Ground-state bootstrap of an anharmonic well in a magnetic field

A spinless particle of unit mass and charge moves in ℝ², with ħ = 1, in a uniform field B = 0.5 across the plane. H = ½(p − A)² + V, with A = ½B(−y, x) and
  V = −(x² + y²) + (x² + y²)² − 0.5x²y² + 0.5(x² + y²)³ + x².
Bound the ground energy E₀ on both sides.

Bounds, including those on V and trial energies, are rounded outwards (lower ones down, upper ones up). Widths and growth factors come from the printed numbers, and keep two significant digits.

Expanded,
  H = 0.5p_x² + 0.5p_y² − 0.25xp_y + 0.25yp_x + 0.5x⁶ + 1.5x⁴y² + 1.5x²y⁴ + 0.5y⁶ + x⁴ + 1.5x²y² + y⁴ + 0.03125x² − 0.96875y².
Means are averaged over the symmetries (x, y) → (−x, −y); y → −y with complex conjugation. The equations of motion are
  i[H, x] = p_x + 0.25y
  i[H, y] = p_y − 0.25x
  i[H, p_x] = 0.25p_y − 3x⁵ − 6x³y² − 3xy⁴ − 4x³ − 3xy² − 0.0625x
  i[H, p_y] = −0.25p_x − 3x⁴y − 6x²y³ − 3y⁵ − 3x²y − 4y³ + 1.9375y
and stationarity gives
  O = xy: ⟨xp_y⟩ + ⟨yp_x⟩ − 0.25⟨x²⟩ + 0.25⟨y²⟩ = 0
  O = xp_x: (16⟨p_x²⟩ + 4⟨xp_y⟩ + 4⟨yp_x⟩ − 48⟨x⁶⟩ − 96⟨x⁴y²⟩ − 48⟨x²y⁴⟩ − 64⟨x⁴⟩ − 48⟨x²y²⟩ − ⟨x²⟩)/16 = 0
  O = yp_y: (16⟨p_y²⟩ − 4⟨xp_y⟩ − 4⟨yp_x⟩ − 48⟨x⁴y²⟩ − 96⟨x²y⁴⟩ − 48⟨y⁶⟩ − 48⟨x²y²⟩ − 64⟨y⁴⟩ + 31⟨y²⟩)/16 = 0
No operator lowers the ground energy, so ⟨O†[H, O]⟩ ≥ 0:
  O = x − iy: −⟨xp_y⟩ + ⟨yp_x⟩ + 0.25⟨x²⟩ + 0.25⟨y²⟩ + 1 ≥ 0
  O = p_x + ip_y: (−4⟨p_x²⟩ − 4⟨p_y²⟩ + 48⟨x⁵p_y⟩ − 48⟨x⁴yp_x⟩ + 96⟨x³y²p_y⟩ − 96⟨x²y³p_x⟩ + 48⟨xy⁴p_y⟩ − 48⟨y⁵p_x⟩ + 64⟨x³p_y⟩ − 48⟨x²yp_x⟩ + 48⟨xy²p_y⟩ − 64⟨y³p_x⟩ + ⟨xp_y⟩ + 31⟨yp_x⟩ + 144⟨x⁴⟩ + 288⟨x²y²⟩ + 144⟨y⁴⟩ + 120⟨x²⟩ + 120⟨y²⟩ − 15)/16 ≥ 0
  O = p_x − ip_y: (4⟨p_x²⟩ + 4⟨p_y²⟩ − 48⟨x⁵p_y⟩ + 48⟨x⁴yp_x⟩ − 96⟨x³y²p_y⟩ + 96⟨x²y³p_x⟩ − 48⟨xy⁴p_y⟩ + 48⟨y⁵p_x⟩ − 64⟨x³p_y⟩ + 48⟨x²yp_x⟩ − 48⟨xy²p_y⟩ + 64⟨y³p_x⟩ − ⟨xp_y⟩ − 31⟨yp_x⟩ + 144⟨x⁴⟩ + 288⟨x²y²⟩ + 144⟨y⁴⟩ + 120⟨x²⟩ + 120⟨y²⟩ − 15)/16 ≥ 0
  O = p_x − ix: (−32⟨p_x²⟩ + 8⟨xp_y⟩ − 8⟨yp_x⟩ − 96⟨x⁶⟩ − 192⟨x⁴y²⟩ − 96⟨x²y⁴⟩ + 112⟨x⁴⟩ + 192⟨x²y²⟩ + 48⟨y⁴⟩ + 190⟨x²⟩ + 48⟨y²⟩ + 17)/32 ≥ 0
  O = p_y − iy: (−32⟨p_y²⟩ + 8⟨xp_y⟩ − 8⟨yp_x⟩ − 96⟨x⁴y²⟩ − 192⟨x²y⁴⟩ − 96⟨y⁶⟩ + 48⟨x⁴⟩ + 192⟨x²y²⟩ + 112⟨y⁴⟩ + 48⟨x²⟩ + 254⟨y²⟩ − 15)/32 ≥ 0
Products of x and p are Weyl-ordered.

The lowest Landau level and V ≥ −0.209, which a sum of squares proves, give E₀ ≥ 0.041. With mixed moments, H equals 1.437 + v†Gv, where the positive pivots of G's Gaussian elimination show that it is a sum of squares:
  v = (p_y, ip_x, iy³, xy², x³, iy, x), G = [0.5, −0.057, −0.434, 0, 0, −0.682, −0.125; −0.057, 0.5, 0, 0.671, 0.421, 0.125, 0.755; −0.434, 0, 0.5, −0.067, −0.042, 0.5, 0.034; 0, 0.671, −0.067, 1.5, 0.75, 0.065, 0.75; 0, 0.421, −0.042, 0.75, 0.5, 0.041, 0.5; −0.682, 0.125, 0.5, 0.065, 0.041, 1.00425, 0.242; −0.125, 0.755, 0.034, 0.75, 0.5, 0.242, 1.29425], pivots ≈ 0.50, 0.49, 0.12, 0.59, 0.087, 0.0052, 0.0046
So E₀ ≥ 1.437.

By themselves, squares O†O with O above weight 3 add nothing, since their leading terms can't cancel. They count in the rows that impose both ⟨O†O⟩ ≥ 0 and ⟨O†[H, O]⟩ ≥ 0. The weights are 1 for x and y and 3 for each momentum. The table has the least and greatest ⟨H⟩ that the constraints allow, for all O up to a weight, from exactly checked semidefinite duals. The width between them is relative to E₀ − min V ≈ 1.68.

constraints | free moments | lower | upper | width | seconds
squares only | 17 | 1.453 | none | — | 0.03
both, weight 3 | 17 | 1.453 | 1.88 | 0.25 | 0.04
both, weight 4 | 30 | 1.4622 | 1.4728 | 0.0063 | 0.08
both, weight 5 | 46 | 1.47035 | 1.47065 | 1.8×10⁻⁴ | 0.2
both, weight 6 | 63 | 1.4705373 | 1.4705443 | 4.2×10⁻⁶ | 0.8
both, weight 7 | 87 | 1.47054217 | 1.47054218 | 6.0×10⁻⁹ | 2

A trial state with 46 oscillator states a mode gives E₀ ≤ 1.47054218. With constraints left out at weight 4, each bound's distance from the opposite end of the best interval, [1.47054217, 1.47054218], grows by the factor in brackets:

restriction | lower | upper
momenta appear in no product | 1.453 (×2.1) | 1.86 (×170)
no O above weight 3 mixes variables | 1.453 (×2.1) | 1.74 (×120)
⟨O†[H, O]⟩ ≥ 0 only to weight 3, stationarity kept | 1.456 (×1.7) | 1.4728 (×1.0)
⟨O†O⟩ only to weight 3 | 1.453 (×2.1) | 1.88 (×180)

With ⟨H⟩ at most the trial state's energy, the constraints bound other means, beside uncertified values.

mean of | certified at weight 4 | an optimum with squares only
L = xp_y − yp_x | [−0.0032, 0.0042] | 0.00085
x² + y² | [0.452, 0.466] | 0.45
x² − y² | [−0.0431, −0.0343] | −0.032
(x² + y²)² | [0.381, 0.401] | 0.41

The trial states (x + iy)ᵐ exp(−(x² + y²)/4v) have energies
  m = 0: 0.25/v − 0.9375v + 7.5v² + 24v³ ≤ 1.547 at v = 0.21
  m = 1: 0.5/v − 0.25 − 1.875v + 22.5v² + 96v³ ≤ 3.480 at v = 0.18
At B = 0, weight 4 and a trial state put the ground energy in [1.4473, 1.4562], so the diamagnetic shift is in [0.01434, 0.02325]. In other fields, at weight 4:

B | E₀ | ⟨xp_y − yp_x⟩
0.25 | [1.451, 1.462] | [−0.0031, 0.0036]
0.75 | [1.480, 1.491] | [−0.0033, 0.0048]
1 | [1.5061, 1.5159] | [−0.0033, 0.0054]